Freezing one spin at a time: a lower bound for the dianion of [7]dendralene in the Hubbard model

The neutral parent is C₁₄H₁₆, with the SMILES C=CC(=C)C(=C)C(=C)C(=C)C(=C)C=C. Its 14 carbons, numbered in that order, have one π orbital each, and the 13 bonds are 1–2–3–4, 5–6, 7–8, 9–10, 11–12, 13–14, 3–5, 5–7, 7–9, 9–11 and 11–13. The Hamiltonian is H = −t Σ hᵢⱼ + U Σ nᵢ↑nᵢ↓, where hᵢⱼ = Σσ (c†ᵢσ cⱼσ + h.c.) hops along a bond. Here t = 1 and U = 2, so energies are in units of t.

We bound E₀, the lowest energy of this finite lattice model with 16 π electrons, from below using only 14×14 matrices.

Bounds are rounded outwards (lower ones down, upper ones up), unless marked “about”. Gaps and percentages come from the printed numbers.

The Hückel levels are ±2.285, ±1.932, ±1.453, ±1, ±0.688, ±0.518 and ±0.438, so 16 free electrons close a shell below a gap of 0.080. Minimizing the one-body part and the interaction separately gives about −11.75. From above, the best determinant found, with Sᶻ = 1, gives −6.800 and a matrix-product state of bond dimension 200 gives E₀ ≤ −7.690, a correlation energy of 0.890.

Every multiplet has a state with eight electrons of each spin. Write H = H↑ + H↓, where H↑ has the up spins' one-body terms and half of the interaction. The down electrons don't move in H↑ (a Falicov–Kimball model), so its minimum is found by freezing them on eight atoms, raising those by 1, and filling the lowest eight levels. H↓ has the same minimum. There are 3,003 patterns, in 1,519 symmetry classes, and all were bounded in interval arithmetic in 0.2 s. These are the lowest eight and the highest two. A bond is cut if just one of its ends holds a frozen electron.

frozen on | equivalent patterns | bonds cut | moving electrons there | energy ≥
{2, 3, 4, 5, 7, 8, 9, 13} | 2 | 6 | 3.14 | −4.2131
{2, 3, 4, 5, 9, 11, 12, 13} | 1 | 6 | 3.15 | −4.2050
{1, 3, 5, 6, 7, 9, 11, 13} | 2 | 7 | 3.17 | −4.2034
{1, 3, 5, 7, 9, 11, 12, 13} | 2 | 7 | 3.18 | −4.2025
{1, 2, 3, 5, 7, 9, 12, 13} | 2 | 8 | 3.20 | −4.1954
{1, 2, 3, 5, 6, 7, 11, 14} | 2 | 7 | 3.18 | −4.1951
{1, 2, 3, 7, 9, 10, 11, 14} | 2 | 7 | 3.18 | −4.1941
{1, 2, 3, 6, 7, 9, 11, 13} | 2 | 8 | 3.20 | −4.1918
{1, 4, 6, 7, 8, 10, 12, 14} | 1 | 8 | 3.93 | −3.4761
{1, 2, 4, 6, 8, 10, 12, 14} | 2 | 7 | 3.97 | −3.4688

With {2, 3, 4, 5, 7, 8, 9, 13} frozen, the filled levels are −1.708, −1.265, −0.817, −0.618, −0.438, 0 (twice) and 0.633, and the next is 1.210. Before rounding, the filled levels add up to the table's first energy, so E₀ ≥ 2×(−4.2131) = −8.4262. That closes 82% of the distance from −11.75 to the upper bound and leaves 83% of the correlation energy.

Nothing yet makes the frozen and the moving electrons share one density, as the two spins do at Sᶻ = 0 in any multiplet. Adding Σ wᵢ(nᵢ↑ − nᵢ↓) to H↑ and subtracting it from H↓ leaves H unchanged, and keeps the halves mirror images. A moving electron now pays wᵢ and a frozen one −wᵢ. The table gives mean densities per spin and atom for the pattern above, each rounded on its own, and tuned values of w, with w₁ = 0.

equivalent atoms | frozen | moving | trial state | w
1, 14 | 0 | 0.79 | 0.56 | 0
2, 13 | 1 | 0.34 | 0.53 | −0.04
3, 11 | 1/2 | 0.62 | 0.57 | −0.04
4, 12 | 1/2 | 0.63 | 0.60 | 0.06
5, 9 | 1 | 0.37 | 0.56 | −0.04
6, 10 | 0 | 0.81 | 0.60 | 0.05
7 | 1 | 0.52 | 0.54 | −0.04
8 | 1 | 0.36 | 0.59 | 0.03

lowest patterns now | bonds cut | filled levels' sum ≥ | Σw over the pattern | energy ≥
{1, 2, 3, 4, 5, 9, 12, 13} | 8 | −4.1525 | −0.08 | −4.0725
{1, 3, 4, 5, 6, 8, 9, 13} | 9 | −4.0917 | −0.02 | −4.0717
{1, 2, 4, 5, 9, 12, 13, 14} | 10 | −4.1104 | −0.04 | −4.0704
{2, 4, 5, 6, 7, 8, 9, 13} | 8 | −4.1302 | −0.06 | −4.0702
{2, 4, 5, 6, 7, 8, 10, 11} | 9 | −4.0391 | 0.03 | −4.0691
{1, 3, 4, 6, 7, 8, 10, 11} | 10 | −3.9989 | 0.07 | −4.0689

So E₀ ≥ 2×(−4.0725) = −8.1450, and the gap shrinks by 38%, to 51% of the correlation energy. For other U and electron numbers N the same steps give:

U | N | a lowest pattern at w = 0 | bonds cut | E₀ ≥ | with tuned w | E₀ ≤ (determinant)
−4 | 16 | {1, 3, 4, 6, 7, 10, 11, 14} | 12 | −40.059 | −39.999 | −37.602
0.5 | 16 | {1, 2, 3, 5, 9, 11, 13, 14} | 6 | −13.724 | −13.622 | −13.445
4 | 16 | {2, 3, 4, 5, 7, 8, 9, 13} | 6 | −2.729 | −2.121 | 0.395
8 | 16 | {2, 3, 4, 5, 9, 11, 12, 13} | 6 | 6.832 | 7.730 | 10.737
16 | 16 | {2, 3, 4, 5, 7, 9, 10, 11} | 5 | 23.790 | 24.714 | 27.609
2 | 14 | {2, 4, 5, 8, 9, 12, 13} | 13 | −11.450 | −11.450 | −9.808
2 | 18 | {1, 2, 3, 5, 7, 9, 11, 13, 14} | 5 | −5.164 | −4.306 | −3.162